A particle in a heptomino

· · A ·
B C D E
F · · ·
G · · ·

A to G are unit squares. Bound the lowest eigenvalue λ of the continuum −∇² in the lettered region, with ψ = 0 on its walls. Which shared edges matter most to the lower bound?

Bounds are rounded outwards (lower ones down, upper ones up). Gaps, losses and percentages come from the printed bounds.

Enlarging the region lowers λ, so the enclosing 4×4 box gives λ ≥ π²(1/16 + 1/16) ≥ 1.233. Rounding it into a disc of the same area 7 also lowers it (Faber–Krahn), so λ ≥ 2.4048²π/7 ≥ 2.595. Along a wall-to-wall chord of length ℓ, the kinetic energy is at least π²/ℓ² per unit probability. Summed over the axis-parallel chords through a point, 1/ℓ² is 1/16 + 1/9 = 25/144 in B; 1/16 + 1/4 = 5/16 in D; 1/16 + 1 = 17/16 in C and E; 1/9 + 1 = 10/9 in F and G; 1/4 + 1 = 5/4 in A. So λ ≥ 25π²/144 ≥ 1.713.

The inscribed 4×1 rectangle BCDE gives λ ≤ 17π²/16 ≤ 10.49. A better trial state mixes the normalized ground states of three rectangles, each extended by zero: u₁ on BCDE (4×1, level 10.49), u₂ on BFG (1×3, level 10.97) and u₃ on AD (1×2, level 12.34). Where they overlap, (∫uᵢuⱼ, ∫∇uᵢ·∇uⱼ) is (0.0859, 0.148) for u₁u₂; (0.347, 1.08) for u₁u₃. These are rounded to the safe side, and ψ = 10u₁ + 3u₂ + 6u₃ has ∫ψ² ≥ 191.794 and ∫|∇ψ|² ≤ 1730.45, so λ ≤ 9.023.

Hersch's method gives each shared edge its own number p, and adds p∫ψ² over that edge to the energy on one side and −p∫ψ² on the other, which changes nothing in total. Each square then separates into intervals with these Robin coefficients at their ends (∞ at walls), and λ is at least the lowest square's level. The table gives each interval's two coefficients and its ground state, with rounded constants and coordinates measured within the square, and adds up the exact levels, each rounded down.

square | x ends: ground state | y ends: ground state | level ≥
A | (∞, ∞): sin(πx) | (−1.7, ∞): sinh(1.55(1−y)) | 9.86 − 2.42 = 7.44
B | (∞, 0.1): sin(1.63x) | (1.5, ∞): sin(2.17(1−y)) | 2.66 + 4.72 = 7.38
C | (−0.1, −1.4): cosh(1.55x − 0.065) | (∞, ∞): sin(πy) | −2.41 + 9.86 = 7.45
D | (1.4, 1.7): cos(1.56x − 0.73) | (∞, 1.7): sin(2.22y) | 2.43 + 4.94 = 7.37
E | (−1.7, ∞): sinh(1.55(1−x)) | (∞, ∞): sin(πy) | −2.42 + 9.86 = 7.44
F | (∞, ∞): sin(πx) | (1.7, −1.5): sinh(1.49y + 1.4) | 9.86 − 2.23 = 7.63
G | (∞, ∞): sin(πx) | (∞, −1.7): sinh(1.55y) | 9.86 − 2.42 = 7.44

Hence λ ≥ 7.37, set by D. Subdividing tightens this. Each row below uses the optimal p on its grid for the lower bound, and Rayleigh–Ritz with piecewise biquadratic functions for the upper one. Graded parts grow as 1:3:5:… from both ends.

parts per side | numbers p | functions | lower | upper | gap/upper | time
1 | 6 | 13 | 7.41 | 8.31 | 11% | 5 ms
2 equal | 40 | 81 | 7.52 | 8.18 | 8.1% | 9 ms
4 equal | 192 | 385 | 7.77 | 8.10 | 4.1% | 20 ms
8 equal | 832 | 1665 | 7.92 | 8.08 | 2.0% | 60 ms
8 graded | 832 | 1665 | 7.992 | 8.060 | 0.84% | 60 ms
16 graded | 3456 | 6913 | 8.037 | 8.057 | 0.25% | 0.3 s

The certificate's 7.37 closes 87% of the gap between Faber–Krahn's 2.595 and the upper bound 8.057.

The undivided squares give 7.411 with optimal p. Here one edge at a time is held at p = 0, a plain Neumann cut, and the others are re-optimized.

edge | size of its best p | λ ≥ | loss
A–D | 1.71 | 5.536 | 1.875
D–E | 1.71 | 6.319 | 1.092
C–D | 1.43 | 6.354 | 1.057
B–F | 1.57 | 7.055 | 0.356
B–C | 0.07 | 7.311 | 0.100
F–G | 1.71 | 7.405 | 0.006